Beyond T2 with three-electron density matrices: H₂CNNC, (8e, 7o)

The model geometry is planar Cs, with these bond lengths in Å: C1–N1 1.24; N1–N2 1.32; C2–N2 1.18; C1–H1 1.09; C1–H2 1.09. Angles: N1–N2–C2 180°, N2–N1–C1 122°, H1–C1–N1 123°, H2–C1–N1 118°. Dihedral: N2–N1–C1–H1 0°. H is the Coulomb Hamiltonian of 8 electrons in the 7 natural orbitals of a ¹A′ CASSCF/def2-SVP solution, with 10 inner orbitals (10 a′) kept full. This finite model is defined by its integrals in double precision, and its lower bounds say nothing about the continuum.

Orbitals (Cs labels; main atomic weights):
1 (a′): on C2; C2 2s 66%, C2 2p 31%
2 (a″): π(N1–N2, C2–N2); N2 2p 62%, C2 2p 22%
3 (a′): in-plane π(C2–N2); N2 2p 63%, C2 2p 34%
4 (a″): π(C1–N1); N1 2p 44%, C1 2p 42%
5 (a″): π*(C1–N1); C1 2p 53%, N1 2p 34%
6 (a′): in-plane π*(C2–N2); C2 2p 64%, N2 2p 32%
7 (a″): π*(C2–N2); C2 2p 56%, N2 2p 31%

The determinant Φ with occupations |2222000⟩ lies at −185.5406 hartree. E is H's lowest singlet eigenvalue, in millihartree (mEh) from there, and −E will be called the correlation energy. How much of the gap that the two-electron conditions leave do the four three-electron conditions close, and which of them matter?

Energy bounds are rounded outwards (lower ones down, upper ones up). The gaps and percentages that follow come from the printed numbers, except the last sentence's shares, which are rounded to add up to 100%.

⟨H⟩ is linear in the one- and two-electron density matrices (the moments), so its minimum under conditions that every state obeys is a lower bound, here certified in interval arithmetic. The minimizing moments are called the optimum. With annihilators a, occupations n = a†a and their total N, ⟨B†B⟩ ≥ 0 for any linear combination B of monomials aa (D), a†a† (Q) or a†a (G). For aaa (T1) or a†aa (T2), the three-electron terms cancel in ⟨B†B + BB†⟩ ≥ 0. The moments are spin-invariant, and obey the sum rules ⟨X(N − 8)⟩ = ⟨XS_z⟩ = 0 for X = 1 or a†a.

Full CI (254 ¹A′ functions) gives a state Ψ with the leading weights |2222000⟩ 0.905, |2220200⟩ 0.030, |2202020⟩ 0.014, |2112011⟩ 0.013, |2022002⟩ 0.0064, |2121101⟩ 0.0048. Ψ proves E ≤ −110.5657 and is numerically exact, so a lower bound's gap to that is its own slack. With two-electron moments alone:
conditions | E ≥ | gap | gap over −E | seconds
DQG | −118.60 | 8.0343 | 7.3% | 0.3
DQG+T1 | −113.81 | 3.2443 | 2.9% | 0.6
DQG+T1+T2 | −111.229 | 0.6633 | 0.60% | 3.7

T1 and T2 each ask only that a sum of two squares be positive. With three-electron moments as further unknowns, each square can be held positive alone: ⟨B†B⟩ ≥ 0 for B of type aaa (D3) and a†a†a† (Q3), which add up to T1, and a†aa (E3) and a†a†a (F3), which add up to T2. The sum rules, now also with X = a†a†aa, tie the 56 electron triples to the 28 pairs. The unknowns grow from 353 to 3,871, and the new conditions are matrices of these sizes, by spatial symmetry.
operators | a′ | a″
D3, Q3, spin 1/2 | 56 | 56
D3, Q3, spin 3/2 | 19 | 16
E3, F3, spin 1/2 | 171 | 172
E3, F3, spin 3/2 | 75 | 72

Each line below adds some of them to DQG+T1+T2. An eigenvalue is the least value of a condition's mean square over B with coefficients of norm 1, and the last column has those below −10⁻⁵ of the conditions left out, at the optimum found. That optimum is uncertified. Its three-electron moments do not enter ⟨H⟩ and need not be unique, so one violated inequality can sometimes be mended at no cost, even where the whole condition cannot.
added | E ≥ | gap over −E | share of the DQG+T1+T2 gap closed | seconds | eigenvalues
D3 and Q3 | −111.228 | 0.60% | 0.2% | 67 | E3 −0.0063, F3 −0.0066
E3 | −110.7518 | 0.17% | 72% | 68 | Q3 −0.0018, F3 −0.0024
F3 | −110.5922 | 0.024% | 96% | 54 | D3 −0.00018, Q3 −0.00002, E3 −0.00029
E3 and F3 | −110.5804 | 0.013% | 98% | 62 | Q3 −0.00001
all four | −110.5780 | 0.011% | 98% | 74 | –

With D3 and Q3, the optimum violates F3, for example on orbitals 1 [on C2], 6 [in-plane π*(C2–N2)] and 7 [π*(C2–N2)]. Take B₁ = a†₆↑a†₇↑a₁↓, B₂ = a†₁↑a†₇↑a₆↓ and B₃ = a†₁↑a†₆↑a₇↓.
rounded mean of | Ψ | optimum
B₁†B₁ = n₁↓(1−n₆↑)(1−n₇↑) = n₁↓ − n₁↓n₆↑ − n₁↓n₇↑ + n₁↓n₆↑n₇↑ | 0.9460 | 0.9446
B₂†B₂ = (1−n₁↑)n₆↓(1−n₇↑) | 0.0031 | 0.0030
B₃†B₃ = (1−n₁↑)(1−n₆↑)n₇↓ | 0.0032 | 0.0030
B₁†B₂ = −(1−n₇↑)a†₁↑a†₁↓a₆↓a₆↑ | 0.0534 | 0.0534
B₁†B₃ = (1−n₆↑)a†₁↑a†₁↓a₇↓a₇↑ | −0.0479 | −0.0476
B₂†B₃ = −(1−n₁↑)a†₆↑a†₆↓a₇↓a₇↑ | −0.0027 | −0.0018
For B = B₁ − 9B₂ + 7B₃, the last column gives ⟨B†B⟩ = 0.9446 + 81×0.0030 + 49×0.0030 − 18×0.0534 − 14×0.0476 + 126×0.0018 = −0.0662, against 0.0623 in Ψ. T2 lets this pass, because the optimum's ⟨BB†⟩ is about 2.8, which makes up for it. Imposing this 3×3 block alone gains next to nothing.

With E3, the optimum violates F3, for example on orbitals 1 [on C2], 2 [π(N1–N2, C2–N2)], 3 [in-plane π(C2–N2)], 4 [π(C1–N1)] and 6 [in-plane π*(C2–N2)]. Take B₁ = a†₆↑a†₆↓a₁↓, B₂ = a†₃↑a†₃↓a₁↓ and B₃ = a†₁↑a†₄↓a₂↓.
rounded mean of | Ψ | optimum
B₁†B₁ = n₁↓(1−n₆↑)(1−n₆↓) = n₁↓ − n₁↓n₆↑ − n₁↓n₆↓ + n₁↓n₆↑n₆↓ | 0.9556 | 0.9551
B₂†B₂ = n₁↓(1−n₃↑)(1−n₃↓) | 0.0158 | 0.0158
B₃†B₃ = (1−n₁↑)n₂↓(1−n₄↓) | 0.0003 | 0.0003
B₁†B₂ = n₁↓a†₃↑a†₃↓a₆↓a₆↑ | −0.1202 | −0.1203
B₁†B₃ = a†₁↓a₆↓a₆↑a†₁↑a†₄↓a₂↓ = −a†₁↑a†₁↓a†₄↓a₆↓a₆↑a₂↓ | −0.0002 | −0.0004
B₂†B₃ = a†₁↓a₃↓a₃↑a†₁↑a†₄↓a₂↓ = −a†₁↑a†₁↓a†₄↓a₃↓a₃↑a₂↓ | 0.0000 | 0.0013
For B = B₁ + 7B₂ − 8B₃, the last column gives ⟨B†B⟩ = 0.9551 + 49×0.0158 + 64×0.0003 − 14×0.1203 + 16×0.0004 − 112×0.0013 = −0.0749, against 0.0694 in Ψ. T2 lets this pass, because the optimum's ⟨BB†⟩ is about 1.9, which makes up for it. Imposing this 3×3 block alone gives E ≥ −110.7506, closing 0.6% of the gap of that rung.

The optima can be compared with Ψ. In this selection, n with no arrow counts both spins, and S is an orbital's spin.
rounded mean of | Ψ | all four | DQG+T1+T2 | DQG
n₁ | 1.985 | 1.985 | 1.985 | 1.975
n₂ | 1.955 | 1.955 | 1.954 | 1.950
n₃ | 1.947 | 1.947 | 1.945 | 1.940
n₄ | 1.915 | 1.915 | 1.914 | 1.909
n₅ | 0.083 | 0.083 | 0.083 | 0.098
n₆ | 0.060 | 0.060 | 0.061 | 0.067
n₇ | 0.055 | 0.055 | 0.057 | 0.062
a†₅↑a†₅↓a₄↓a₄↑ | −0.174 | −0.174 | −0.174 | −0.186
a†₆↑a†₆↓a₃↓a₃↑ | −0.121 | −0.121 | −0.122 | −0.130
a†₇↑a†₇↓a₂↓a₂↑ | −0.083 | −0.083 | −0.084 | −0.101
S₃·S₆ | −0.015 | −0.015 | −0.014 | −0.014
S₂·S₇ | −0.008 | −0.008 | −0.008 | −0.006

So −110.5780 ≤ E ≤ −110.5657. The three-electron conditions divide the gap by about 0.6633/0.0123 = 54, for 20 times the run time. What is left is the sum of the certificate's squares in Ψ. In the one found, before rounding, F3 holds 59%, E3 holds 32% and Q3 holds 9%.